A one-dimensional cluster A₂BC with contact forces

The real line holds two bosons A of mass 9, one particle B of mass 1 and one particle C of mass 2. H = Σpᵢ²/2mᵢ + Σgᵢⱼδ(xᵢ − xⱼ) over six pairs (ħ = 1), where g(AA) = −2, g(AB) = −1, g(AC) = 0 and g(BC) = −2. Is A₂BC stable, and where is the bottom E of its spectrum?

Decimal bounds, including those on the margin of stability, are rounded outwards (lower ones down, upper ones up). Percentages come from the printed bounds.

A pair of reduced mass μ has the cusp exp(−κ|x|), with κ = −μg: κ(AA) = 2 × 9/2 = 9, κ(AB) = 1 × 9/10 = 9/10, κ(AC) = 0 × 18/11 = 0 and κ(BC) = 2 × 2/3 = 4/3. So A₂ is bound at −½ × 9 × 2 = −9, AB is bound at −½ × 9/10 × 1 = −9/20 and BC is bound at −½ × 4/3 × 2 = −4/3.

Hall–Post: the internal kinetic energy is the sum of the pairs' relative ones with weights (mᵢ + mⱼ)/21, and each weight divides that pair's energy. That gives E ≥ −9/(6/7) − 2 × (9/20)/(10/21) − (4/3)/(1/7) = −6517/300 ≥ −21.7234.

Barta: E is at least the least Hψ/ψ of any positive ψ. The product ψ of the six cusps cancels every δ, and decays in each gap at the rate a = Σκ of the pairs spanning it. With vᵢ = −∂ᵢ ln ψ/mᵢ, the six orderings up to reflection have
ordering | a | v | Hψ/ψ = −Σ½mv² | probability, rounded to sum to 1
AABC | 99/10, 9/5, 4/3 | −11/10, 9/10, 7/15, 2/3 | −1089/200 − 729/200 − 49/450 − 4/9 = −2893/300 | 0.4583
AACB | 99/10, 9/5, 47/15 | −11/10, 9/10, −2/3, 47/15 | −1089/200 − 729/200 − 4/9 − 2209/450 = −4333/300 | 0.1950
ABAC | 99/10, 337/30, 4/3 | −11/10, −4/3, 11/10, 2/3 | −1089/200 − 8/9 − 1089/200 − 4/9 = −3667/300 | 0.0734
ABCA | 99/10, 337/30, 99/10 | −11/10, −4/3, 2/3, 11/10 | −1089/200 − 8/9 − 4/9 − 1089/200 = −3667/300 | 0.0099
ACAB | 99/10, 337/30, 47/15 | −11/10, −2/3, 9/10, 47/15 | −1089/200 − 4/9 − 729/200 − 2209/450 = −4333/300 | 0.0313
BAAC | 47/15, 337/30, 4/3 | −47/15, −9/10, 11/10, 2/3 | −2209/450 − 729/200 − 1089/200 − 4/9 = −4333/300 | 0.2321
The least value, in AACB, ACAB and BAAC, proves E ≥ −4333/300 ≥ −14.4434. The probabilities go as 1/Πa, and averaging with their unrounded values gives E ≤ −1447/120 ≤ −12.0583.

The v need not be a gradient. Squaring ∂ᵢ + mᵢvᵢ proves E ≥ −max Σ½mv² whenever the separation speeds of two neighbours, before and after their exchange, add up to at least −2g: 4 for AA, 2 for AB, 0 for AC and 4 for BC. The optimum rounds to this, with v reversed and negated in mirror images.
ordering | v | Σ½mv²
AABC | −1.24, 0.76, 0.82, 1.7 | 12.7446
AACB | −1.09, 0.91, −0.51, 2.61 | 12.73905
ABAC | −1.18, −0.83, 1.11, 0.77 | 12.7476
ABCA | −1.14, −1.23, 0.77, 1.11 | 12.742
ACAB | −1.04, −0.57, 0.85, 2.94 | 12.76515
BAAC | −2.57, −0.92, 1.08, 0.61 | 12.73215
In BAAC, for instance, BA has 1.65 + 0.35 = 2 with ABAC, AA has 2 × 2 = 4 and AC has −0.47 + 0.47 = 0 with BACA. Hence E ≥ −12.76515.

For an upper bound, let the rate in a gap depend freely on the two groups that it separates: a = 10.3 for A–ABC, 2.8 for B–A₂C, 2.1 for C–A₂B, 2.7 for A₂–BC and 11.3 for AB–AC.
ordering | probability | v | Σ½mv² | contacts Σga
AABC | 0.3230 | −103/90, 38/45, 0.6, 1.05 | 10.39 | −20.6 − 2.7 − 4.2 = −27.5
AACB | 0.2423 | −103/90, 38/45, −0.05, 2.8 | 13.03 | −20.6 − 5.6 = −26.2
ABAC | 0.0772 | −103/90, −1, 46/45, 1.05 | 12.20 | −10.3 − 11.3 = −21.6
ABCA | 0.0157 | −103/90, −1, 0.5, 103/90 | 12.54 | −10.3 − 22.6 = −32.9
ACAB | 0.0579 | −103/90, −0.5, 17/18, 2.8 | 14.08 | −2.8
BAAC | 0.2839 | −2.8, −17/18, 46/45, 1.05 | 13.74 | −2.8 − 22.6 = −25.4
The unrounded entries give E ≤ −12.4241, and sums of 3, 8 and 24 such functions, with identical particles told apart and then symmetrized, give −12.4723, −12.5061 and −12.5150 (1.3 s).

Against E ≤ −12.5150, relative gaps are 74% for Hall–Post, 15% for Barta and 1.8% for the unrounded v, whose bound is −12.7397 (20 ms). Uncertified, the optimum's multipliers (and the trial state) give probability 0.342 (0.312) to BAAC, 0.225 (0.296) to AABC and 0.293 (0.244) to AACB, the trial state's three likeliest orderings, while ⟨δ⟩ is 9.10 (9.08) for AA, 1.96 (1.86) for AB, 1.01 (1.30) for AC and 1.68 (1.57) for BC.

The same bound on the fragments gives thresholds of at least −10.7251 for C + A₂B, −31/3 for A₂ + BC, at least −9.0001 for B + A₂C, at least −2.1092 for A + ABC and −9/20 for AB + AC. So A₂BC is stable, by at least 1.7899, or about 14% of |E|.